A lower bound worked in full for ClSiC, (3e, 3o)

The model geometry is Cs, with these bond lengths in Å: Si–C 1.73; Si–Cl 2.05. Angle: Cl–Si–C 132°. H is the Coulomb Hamiltonian of 3 electrons in the 3 natural orbitals of a ²A′ CASSCF/def2-TZVP solution, with 17 inner orbitals (14 a′, 3 a″) kept full.

Orbitals (Cs labels; main atomic weights):
1 (a″): π(Si–C); C 2p 61%, Si 3p 36%
2 (a′): on C; C 2p 76%, Si 3p 14%
3 (a″): π*(Si–C); Si 3p 56%, C 2p 38%

With E_pq = Σ_σ a†_pσ a_qσ, and leaving out the constant energy of the nuclei and inner orbitals, H = Σ h_pq E_pq + ½ Σ (pq|rs)(E_pq E_rs − δ_qr E_ps). The integrals below, rounded to whole millihartrees (mEh), define this finite model, whose lower bounds say nothing about the continuum. Those not related to them by permutation symmetry are zero.
h₁₁ = −1147, h₂₂ = −1236, h₃₃ = −872, h₁₃ = −196
(11|11) = 408, (22|22) = 507, (33|33) = 392, (11|22) = 400, (11|33) = 387, (22|33) = 383
(12|12) = 20, (13|13) = 117, (23|23) = 17
(11|13) = 80, (12|23) = 13, (13|22) = 118, (13|33) = 64

Enclose its lowest doublet energy E by a trial state and a certificate short enough to check.

Energy bounds are rounded outwards (lower ones down, upper ones up), and floors on eigenvalues and the certificate's constant are rounded down. Gaps come from the printed energies.

The determinant Φ with occupations |210⟩ has E₀ = 2h₁₁ + h₂₂ + (11|11) + 2(11|22) − (12|12) = −2342. These orthogonal functions have its spin:
E₃₁²Φ/2, with coupling to Φ (13|13) = 117, lies −2h₁₁ + 2h₃₃ − (11|11) + (33|33) − 2(11|22) + 2(22|33) + (12|12) − (23|23) = 503 above it
E₃₂E₂₁Φ, with squared norm 2 and coupling to Φ h₁₃ + (11|13) + (12|23) + (13|22) = 15
On Φ and these, H − E₀ has the lower triangle [0; 117, 503; 15, −40, 411]. The coefficients 1, −0.22, −0.05 give E ≤ −2342 − 28.4873/1.0534 ≤ −2369.04. Full CI, which is numerically exact, gives E ≤ −2369.820, so the correlation energy E₀ − E is 27.820 mEh.

On 3 electrons, H is a sum over pairs of K = (h + h′)/2 + v, where h and h′ act on the pair's two electrons and v is their repulsion. A doublet has on average 1.5 singlet and 1.5 triplet pairs. Each costs at least K's lowest eigenvalue for its spin (the D condition). The normalized pair 11 has 2×(−1147)/2 + 408 = −739.0, and 12 has (−1147 − 1236)/2 + 400 ± 20. Here are K's blocks, as rounded lower triangles, each with a floor on its eigenvalues that was proved by exact elimination.
Singlet 11, 13, 22, 33: [−739.0; −25.5, −505.5; 20.0, 18.4, −729.0; 117.0, −48.1, 17.0, −480.0] ≥ −787.3
Singlet 12, 23: [−771.5; 33.0, −654.0] ≥ −780.2
Triplet 12, 23: [−811.5; −7.0, −688.0] ≥ −811.9
Triplet 13: −739.5
So E ≥ −1.5×787.3 − 1.5×811.9 = −2398.8, a gap of 104% of the correlation energy.

Holes give the Q condition. The full shell has the Fock elements F₁₁ = −1147 + 408 + 2×400 − 20 + 2×387 − 117 = 698, F₂₂ = −1236 + 507 + 2×400 − 20 + 2×383 − 17 = 800, F₃₃ = −872 + 392 + 2×387 − 117 + 2×383 − 17 = 926 and F₁₃ = 171, and the energy tr(h + F) = −831. Its 3 holes have −F for h and the same repulsion, and form 1.5 singlet and 1.5 triplet pairs.
Singlet 11, 13, 22, 33: [−290.0; −7.8, −308.0; 20.0, 18.4, −293.0; 117.0, −30.4, 17.0, −534.0] ≥ −583.8
Singlet 12, 23: [−329.0; 45.5, −463.0] ≥ −477.0
Triplet 12, 23: [−369.0; −19.5, −497.0] ≥ −500.0
Triplet 13: −542.0
So E ≥ −831 − 1.5×583.8 − 1.5×542.0 = −2519.7, a gap of 539%.

Subtracting squares first does better. Let γ_pq = ⟨E_pq⟩ and Γ_pq,rs = Σ_στ ⟨a†_pσ a†_qτ a_sτ a_rσ⟩ = Γ_qp,sr = Γ_rs,pq in a real state, so that ⟨H⟩ = Σ h_pq γ_pq + ½ Σ (pr|qs) Γ_pq,rs. ‖B‖² is ⟨B†B⟩ summed over any spin components, P†_pq = a†_p↑a†_q↓ + a†_q↑a†_p↓ (one term if p = q), and σ_pq = a†_p σ a_q with Pauli's matrices.
s₁ = ‖σ₁₃ − 0.22σ₃₁ + 0.11σ₁₁ − 0.1σ₂₂‖² = 0.1815γ₁₁ + 0.03γ₂₂ + 3γ₃₃ + 0.66γ₁₃ − 0.0363Γ₁₁,₁₁ + 0.022Γ₁₂,₁₂ + 0.044Γ₁₂,₂₁ − 2.0968Γ₁₃,₁₃ − 1.0484Γ₁₃,₃₁ − 0.03Γ₂₂,₂₂ − 0.5148Γ₁₁,₁₃ + 1.32Γ₁₁,₃₃ + 0.312Γ₁₂,₂₃ + 0.156Γ₁₂,₃₂
s₂ = ‖P†₂₂ + 0.33P†₁₁ + 0.08P†₃₃‖² = 1.1153 − 0.1089γ₁₁ − γ₂₂ − 0.0064γ₃₃ + 0.05445Γ₁₁,₁₁ + 0.5Γ₂₂,₂₂ + 0.0032Γ₃₃,₃₃ + 0.33Γ₁₁,₂₂ + 0.0264Γ₁₁,₃₃ + 0.08Γ₂₂,₃₃
s₃ = ‖P†₁₁ − 0.35P†₂₂ + 0.22P†₃₃‖² = 1.1709 − γ₁₁ − 0.1225γ₂₂ − 0.0484γ₃₃ + 0.5Γ₁₁,₁₁ + 0.06125Γ₂₂,₂₂ + 0.0242Γ₃₃,₃₃ − 0.35Γ₁₁,₂₂ + 0.22Γ₁₁,₃₃ − 0.077Γ₂₂,₃₃

In ⟨H⟩ − 81.4s₁ − 57.4s₂ − 7.8s₃, these coefficients change:
constant: −1.1153×57.4 − 1.1709×7.8 ≥ −73.16
γ₁₁: −1147 − 0.1815×81.4 + 0.1089×57.4 + 7.8 ≈ −1147.72
γ₂₂: −1236 − 0.03×81.4 + 57.4 + 0.1225×7.8 ≈ −1180.09
γ₃₃: −872 − 3×81.4 + 0.0064×57.4 + 0.0484×7.8 ≈ −1115.46
γ₁₃: −392 − 0.66×81.4 ≈ −445.72
Γ₁₁,₁₁: 204 + 0.0363×81.4 − 0.05445×57.4 − 0.5×7.8 ≈ 199.93
Γ₁₂,₁₂: 400 − 0.022×81.4 ≈ 398.21
Γ₁₂,₂₁: 20 − 0.044×81.4 ≈ 16.42
Γ₁₃,₁₃: 387 + 2.0968×81.4 ≈ 557.68
Γ₁₃,₃₁: 117 + 1.0484×81.4 ≈ 202.34
Γ₂₂,₂₂: 253.5 + 0.03×81.4 − 0.5×57.4 − 0.06125×7.8 ≈ 226.76
Γ₃₃,₃₃: 196 − 0.0032×57.4 − 0.0242×7.8 ≈ 195.63
Γ₁₁,₁₃: 160 + 0.5148×81.4 ≈ 201.9
Γ₁₁,₂₂: 20 − 0.33×57.4 + 0.35×7.8 ≈ 3.79
Γ₁₁,₃₃: 117 − 1.32×81.4 − 0.0264×57.4 − 0.22×7.8 ≈ 6.32
Γ₁₂,₂₃: 26 − 0.312×81.4 ≈ 0.6
Γ₁₂,₃₂: 236 − 0.156×81.4 ≈ 223.3
Γ₂₂,₃₃: 17 − 0.08×57.4 + 0.077×7.8 ≈ 13.01
Sharing each, unrounded, among its equal moments gives new integrals, and a new K.
Singlet 11, 13, 22, 33: [−747.86; −14.82, −371.57; 3.79, 18.38, −726.56; 6.32, −67.08, 13.01, −724.20] ≥ −749.47
Singlet 12, 23: [−749.28; 0.52, −747.77] ≥ −749.45
Triplet 12, 23: [−782.11; 0.08, −781.77] ≥ −782.14
Triplet 13: at least −776.25
So E ≥ −73.16 − 1.5×749.47 − 1.5×782.14 ≥ −2370.58, a gap of 2.7%, and with the short trial state −2370.58 ≤ E ≤ −2369.04.

What each square buys, with the weights optimized afresh each time:
square | E ≥ with those up to it | E ≥ with all but it
s₁ | −2391.4 | −2398.8
s₂ | −2372.7 | −2388.3
s₃ | −2370.6 | −2372.7

A semidefinite program over all squares of aa, a†a† and a†a (DQG) certifies −2370.385 (a gap of 2.0%, in 0.03 s). Adding T1 and T2′, the sums of two squares of cubic operators whose three-electron terms cancel, gives −2369.821 (exact but for rounding).